The first gap of a non-separable three-dimensional optical lattice, without searching the zone

An atom in the infinite continuum has H = −(∂x² + ∂y² + 2∂z²) + V, of period 2π in each coordinate, with

V = −C₁ − 1.5 C₂ − 1.5 C₃ + 1.5 C₄ + C₅ + 1.5 C₆ − 1.5 C₇ + 1.5 C₈
C₁ = cos x
C₂ = cos y
C₃ = cos z
C₄ = cos x cos y
C₅ = cos x cos z
C₆ = cos 2z
C₇ = cos 2x cos z
C₈ = cos x cos y cos z

All quantities are dimensionless, and Eₙ(k) is the nth Bloch level. Bound Δ = min E₂(k) − max E₁(k).

Bounds are rounded outwards (lower ones down, upper ones up). Percentages and bounds on Δ come from the printed numbers.

First compare with separable potentials. For factors in [−1, 1], a product falls short of 1 by at most the sum of their shortfalls, and is at most the mean of their squares. Both bounds are exact at the origin:

−1 + cos x + cos y ≤ C₄ ≤ 1/2 + (1/4) cos 2x + (1/4) cos 2y
−1 + cos x + cos z ≤ C₅ ≤ 1/2 + (1/4) cos 2x + (1/4) cos 2z
−1 + cos 2x + cos z ≤ C₇ ≤ 1/2 + (1/4) cos 4x + (1/4) cos 2z
−2 + cos x + cos y + cos z ≤ C₈ ≤ 1/2 + (1/6) cos 2x + (1/6) cos 2y + (1/6) cos 2z
V ≥ V₋ = −6.25 + 3 cos x − 0.375 cos 4x + 1.5 cos y + cos z + 1.125 cos 2z
V ≤ V₊ = 3.5 − cos x − 0.625 cos 2x − 1.5 cos y + 0.625 cos 2y − 3 cos z + 2 cos 2z

Their bands are sums of one-dimensional bands, whose edges are periodic or antiperiodic levels. Leaving out the constants:

axis | V₋: band 1 starts above | V₋: band 2 starts above | V₊: band 1 ends below
x | −1.860 | 0.347 | −0.521
y | −0.709 | 0.629 | −0.573
z | −0.236 | 0.687 | −1.102

So E₁ ≤ 3.5 − 0.521 − 0.573 − 1.102 = 1.304 and, exciting along z, E₂ ≥ −6.25 − 1.86 − 0.709 + 0.687 = −8.132. These bounds overlap, so they don't decide whether there is a gap.

Next put walls at x, y, z = ±π. Every Bloch state is allowed by free (Neumann) walls, and every state within hard (Dirichlet) walls obeys any Bloch condition. So at all k, E₂ is at least the second free level N₂, and E₁ at most the first hard level D₁. The box's states separate by parity. Term by term V ≥ −(1×1 + 1.5×1 + 1.5×1 + 1.5×1 + 1×1 + 1.5×1 + 1.5×1 + 1.5×1) = −11, and subdividing the cell proves V ≥ v = −6.03.

The factor cosⁿ(x/2) vanishes on the walls, and has ⟨−∂x²⟩ = n²/(8n − 4) and ⟨cos hx⟩ = n!²/[(n − h)!(n + h)!]. The product with n = 1, 1 and 1 has kinetic energy 1/4 + 1/4 + 1/2, and ⟨C₁⟩ = 1/2, ⟨C₂⟩ = 1/2, ⟨C₃⟩ = 1/2, ⟨C₄⟩ = 1/4, ⟨C₅⟩ = 1/4, ⟨C₆⟩ = 0, ⟨C₇⟩ = 0 and ⟨C₈⟩ = 1/8. So D₁ ≤ −0.187.

N₂ is the least of the second all-even free level and the other parities' lowest ones.

In large bases of sines and cosines, Ritz's method and a Schur complement, with V ≥ −6.03 on the omitted functions, give:

walls | first function | its energy | lowest level | second level
free | 1 | 0 | [−2.019, −2.018] | [−0.713, −0.712]
free | sin(z/2) | 1.25 | [−0.268, −0.267] | –
free | sin(y/2) | 1 | [−0.546, −0.545] | –
free | sin(x/2) | 0.75 | [−2.005, −2.004] | –
free | sin(y/2) sin(z/2) | 2.25 | [0.663, 0.664] | –
free | sin(x/2) sin(z/2) | 2.25 | [0.007, 0.008] | –
free | sin(x/2) sin(y/2) | 2.125 | [0.249, 0.250] | –
free | sin(x/2) sin(y/2) sin(z/2) | 3.4375 | [1.679, 1.680] | –
hard | cos(x/2) cos(y/2) cos(z/2) | −0.1875 | [−0.418, −0.417] | –

So N₂ ≥ −2.005, from the sin(x/2) level, D₁ ≤ −0.417, and Δ ≥ −1.588. Conversely, E₂ ≤ −0.858 at k = (1/2, 0, 0) and E₁ ≥ −1.972 at (1/2, 1/2, 1/2), so Δ ≤ 1.114. Here the bound on D₁ is 1.555 above that on E₁ and the bound on N₂ is 1.147 below that on E₂. Smaller bases, with at least one function for each level, fall short of that upper bound on Δ as follows.

kinetic energy up to | free functions | N₂ ≥ | D₁ ≤ | Δ ≥ | relative shortfall | time
1 | 10 | −5.40 | −0.18 | −5.22 | 569% | 70 ms
2.5 | 26 | −4.20 | −0.18 | −4.02 | 461% | 0.2 s
5 | 59 | −2.76 | −0.30 | −2.46 | 321% | 73 ms
10 | 138 | −2.03 | −0.35 | −1.68 | 251% | 85 ms
20 | 343 | −2.01 | −0.41 | −1.60 | 244% | 0.1 s

Moving one pair of walls to 0 and 2π gives N₂ ≥ −0.859 and D₁ ≤ −1.971 for x; N₂ ≥ −2.016 and D₁ ≤ −0.41 for y; N₂ ≥ −2.005 and D₁ ≤ −0.01 for z. The best of these proves Δ ≥ 1.112.